Is the ground state in a magnetic field rotationally symmetric?

(a) A particle in the plane has H = −∇² − BL + B²r²/4 + v, with L its angular momentum, B = 1 and v = 4r² + 8/r⁴. Let E(m) be its lowest energy with L = m. Without a field the ground state has m = 0. Prove or refute that it still has.
(b) As in (a), with B = 3.
(c) As in (a), with B = 10.

Bounds are rounded outwards (lower ones down, upper ones up). Differences and percentages come from the rounded numbers as printed.

(a) For ψ = rᵐe^(imθ)f(r) with m ≥ 0, f is a radial function in 2m + 2 dimensions with V = v + B²r²/4 − mB, and E(−m) = E(m) + 2mB.

For m = 1, V = 17r²/4 − 1 + 8/r⁴. Take f = φ = r⁹ e^(−15r/2), so that f′/φ = 9/r − 15/2. Averaging over the normalized φ², ⟨rⁿ⁺¹⟩/⟨rⁿ⟩ = (n + 22)/15, so ⟨1/r⁴⟩ = 375/1064, ⟨1/r²⟩ = 15/28, ⟨1/r⟩ = 5/7 and ⟨r²⟩ = 506/225. Then
  kinetic = ⟨225/4 − 135/r + 81/r²⟩ = 225/4 − 675/7 + 1215/28 = 45/14
  potential = ⟨17r²/4 − 1 + 8/r⁴⟩ = 4301/450 − 1 + 375/133 = 680933/59850
and E(1) ≤ 45/14 + 680933/59850 < 14.60.

For m = 0, V = 17r²/4 + 8/r⁴. For real W(r), integrating ‖ψ′ + Wψ‖² by parts gives H = A†A + U, with A = d/dr + W and U = V + div W − W², where div W = W′ + W/r (it is enough to treat ψ that vanish near r = 0). As A†A ≥ 0, E(0) ≥ inf U, and a number lies under U if the difference can be written with no negative term. With W = kr + b/r + a/r², U = (17/4 − k²)r² + 2k − 2bk − 2ak/r − b²/r² − (2ab + a)/r³ + (8 − a²)/r⁴, and inf U is largest near a = −2.25, b = −1.60 and k = 1.98. For W = 59r/30 − 47/(30r) − 34/(15r²),
  div W = 59/15 + 34/(15r³) and W² = 3481r²/900 − 2773/450 − 2006/(225r) + 2209/(900r²) + 1598/(225r³) + 1156/(225r⁴)
  U = 86r²/225 + 4543/450 + 2006/(225r) − 2209/(900r²) − 1088/(225r³) + 644/(225r⁴)
  r⁴(U − 224/15) = 86r⁶/225 − 2177r⁴/450 + 2006r³/225 − 2209r²/900 − 1088r/225 + 644/225 = (r − 3/2)²[(r − 1)²(86r²/225 + 86r/45 + 266/225) + 7r/450 + 8299/100800] + (961/20160)(r − 37/62)² ≥ 0
so E(0) ≥ 224/15 > 14.93.

So the claim is false. Uncertified, the levels for m = 0 to 3 are 14.978, 14.542, 15.157 and 16.625. The proved E(0) − E(1) ≥ 14.93 − 14.6 = 0.33 is 76% of the numerical difference.

(b) For m = 3, V = 25r²/4 − 9 + 8/r⁴. Take f = φ = r^(5/2) e^(−3r²/2), so that f′/φ = 5/(2r) − 3r. Averaging over the normalized φ², ⟨rⁿ⁺²⟩/⟨rⁿ⟩ = (n + 13)/6, so ⟨1/r⁴⟩ = 4/11, ⟨1/r²⟩ = 6/11 and ⟨r²⟩ = 13/6. Then
  kinetic = ⟨9r² − 15 + 25/(4r²)⟩ = 39/2 − 15 + 75/22 = 87/11
  potential = ⟨25r²/4 − 9 + 8/r⁴⟩ = 325/24 − 9 + 32/11 = 1967/264
and E(3) ≤ 87/11 + 1967/264 = 4055/264 < 15.36.

For m = 0, V = 25r²/4 + 8/r⁴. With W = b + a/r, U = 25r²/4 − b² + (b − 2ab)/r − a²/r² + 8/r⁴, and inf U is largest near a = −8.64 and b = 7.09. For W = 7 − 17/(2r),
  div W = 7/r and W² = 49 − 119/r + 289/(4r²)
  U = 25r²/4 − 49 + 126/r − 289/(4r²) + 8/r⁴
  r⁴(U − 147/8) = 25r⁶/4 − 539r⁴/8 + 126r³ − 289r²/4 + 8 = (r − 7/5)²[(r − 4/5)²(25r²/4 + 55r/2 + 43/8) + 4(r − 2/5)² + 53r/1715 + 2/1225] + 817r³/6860 + 39r²/1960 ≥ 0
so E(0) ≥ 147/8 > 18.37.

So the claim is false. Uncertified, the levels for m = 0 to 5 are 18.961, 16.608, 15.469, 15.335, 15.945 and 17.055. The proved E(0) − E(3) ≥ 18.37 − 15.36 = 3.01 is 83% of the numerical difference.

(c) For m = 5, V = 29r² − 50 + 8/r⁴. Take f = φ = r² e^(−3r²), so that f′/φ = 2/r − 6r. Averaging over the normalized φ², ⟨rⁿ⁺²⟩/⟨rⁿ⟩ = (n + 16)/12, so ⟨1/r⁴⟩ = 6/7, ⟨1/r²⟩ = 6/7 and ⟨r²⟩ = 4/3. Then
  kinetic = ⟨36r² − 24 + 4/r²⟩ = 48 − 24 + 24/7 = 192/7
  potential = ⟨29r² − 50 + 8/r⁴⟩ = 116/3 − 50 + 48/7 = −94/21
and E(5) ≤ 192/7 − 94/21 = 482/21 < 22.96.

For m = 0, V = 29r² + 8/r⁴. With W = ar, U = (29 − a²)r² + 2a + 8/r⁴, and inf U is largest near a = 1.20. For W = r,
  div W = 2 and W² = r²
  U = 28r² + 2 + 8/r⁴
  r⁴(U − 36) = 28r⁶ − 34r⁴ + 8 = 28r²(r² − 3/4)² + 8(r² − 1)² + r²/4 ≥ 0
so E(0) ≥ 36.

So the claim is false. Uncertified, the levels for m = 0 to 5 are 48.892, 40.001, 33.240, 28.366, 25.041 and 22.902. The proved E(0) − E(5) ≥ 36 − 22.96 = 13.04 is 50% of the numerical difference.